A particle in a polyiamond of 17 triangles

▲A ·· ▲B ▼C ▲D ·· ··
▼E ▲F ▼G ▲H ▼I ▲J ··
▲K ▼L ▲M ▼N ▲O ▼P ▲Q

These equilateral triangles of side 1 are joined along their common edges. Bound the lowest eigenvalue λ₁ of the continuum −∇² with hard walls. How much must be known about the higher levels?

Bounds are rounded outwards (lower ones down, upper ones up), and the tabulated levels μ are rounded down and Ritz values up. Gaps come from the printed bounds.

The area is 17√3/4, so Faber–Krahn gives λ₁ ≥ 2.468. Along the three lattice directions, chord lengths ℓ are at most (4, 3, 3) in L, M and N; (3, 3, 3) in F, G, H and I; (4, 3, 2) in O and P. Each chord costs at least π²/ℓ², |∇ψ|² is 2/3 of the three squared derivatives' sum, and no triangle, listed or not, has a smaller Σ1/ℓ² than the first, so λ₁ ≥ (2π²/3)(1/16 + 1/9 + 1/9) ≥ 1.873.

Crouzeix–Raviart functions are linear on each triangle and match only at edge midpoints. Their lowest level μ obeys μu = 16u − 4s, where s sums u over the other edges of an edge's two triangles. By Collatz–Wielandt, the largest s/u for any positive u on the 19 inner edges bounds μ from below:

edge | u | s | s/u ≤
AE | 14 | 45 | 3.215
BC | 23 | 56 + 20 = 76 | 3.305
BG | 56 | 23 + 75 + 87 = 185 | 3.304
CD | 20 | 23 + 43 = 66 | 3.300
DI | 43 | 20 + 77 + 45 = 142 | 3.303
EF | 45 | 14 + 75 + 59 = 148 | 3.289
FG | 75 | 56 + 45 + 59 + 87 = 247 | 3.294
FL | 59 | 45 + 75 + 31 + 43 = 194 | 3.289
GH | 87 | 56 + 75 + 77 + 80 = 288 | 3.311
HI | 77 | 43 + 87 + 80 + 45 = 255 | 3.312
HN | 80 | 87 + 77 + 52 + 49 = 265 | 3.313
IJ | 45 | 43 + 77 + 28 = 148 | 3.289
JP | 28 | 45 + 29 + 18 = 92 | 3.286
KL | 31 | 59 + 43 = 102 | 3.291
LM | 43 | 59 + 31 + 52 = 142 | 3.303
MN | 52 | 80 + 43 + 49 = 172 | 3.308
NO | 49 | 80 + 52 + 29 = 161 | 3.286
OP | 29 | 28 + 49 + 18 = 95 | 3.276
PQ | 18 | 28 + 29 = 57 | 3.167

So μ ≥ 16 − 4×53/16 = 11/4, from HN. Liu's bound 1/λ₁ ≤ 1/μ + (0.1893h)² allows for what such functions miss on triangles of side h. With h = 1 it gives λ₁ ≥ 2.503. From above, take a continuous piecewise linear ψ with these values on the lattice with h = 1/2, where dots lie on the wall:

     ·       ·   ·   ·
   ·   ·   ·   7   7   ·
 ·   1   ·  12  16  11   ·
   ·   5  13  20  19  11   ·
     ·  10  17  20  16   8   ·
   ·   4   9  12  12   8   3   ·
 ·   ·   ·   ·   ·   ·   ·   ·   ·

With Σψ² = 3263 and Σψψ′ = 7901 over neighbouring pairs, λ₁ ≤ 32(9789 − 7901)/(9789 + 7901) ≤ 3.416. On finer meshes, the same two methods give:

h | edges | μ | lower | upper | gap/upper | time
1/2 | 89 | 3.045 | 2.964 | 3.411 | 13% | 10 ms
1/4 | 382 | 3.127 | 3.105 | 3.246 | 4.3% | 20 ms
1/8 | 1580 | 3.156 | 3.150 | 3.198 | 1.5% | 50 ms
1/16 | 6424 | 3.1667 | 3.165 | 3.182 | 0.53% | 0.4 s (also bounding λ₂ to λ₅)

The finest mesh also proves λ₂ ≥ ρ = 6.94. For a normalized trial state u of energy Λ < ρ and a field σ with div σ = −Λu, let η² = ∫|σ − ∇u|². Lehmann–Goerisch gives 1/λ₁ ≤ 1/Λ + ρη²/(Λ²(ρ − Λ)).

degree | triangles | η² | lower | upper Λ | gap/upper | time
2 | 68 | 0.0254 | 3.145 | 3.1921 | 1.5% | 20 ms
4 | 68 | 0.0061 | 3.166 | 3.178 | 0.38% | 20 ms
2 | 116, graded | 0.0047 | 3.1691 | 3.1778 | 0.27% | 30 ms
4 | 164, graded | 2.96×10⁻⁵ | 3.173416 | 3.173471 | 0.0017% | 40 ms

Keep degree 4 without grading, whose lowest Ritz values are 3.1773, 6.984, 8.133 and 12.27. With n states, ρ must bound level n + 1 and exceed the n-th of these.

n | source of ρ | ρ | λ₁ ≥ | gap/3.1773
1 | two equal discs (Krahn–Szegő) | 4.93 | 3.160 | 0.54%
1 | h = 1/2 | 6.10 | 3.164 | 0.42%
1 | h = 1/4 | 6.70 | 3.165 | 0.39%
1 | h = 1/16 | 6.94 | 3.166 | 0.36%
2 | h = 1/16 | 8.11 | 3.167 | 0.32%
4 | h = 1/16 | 13.8 | 3.1692 | 0.25%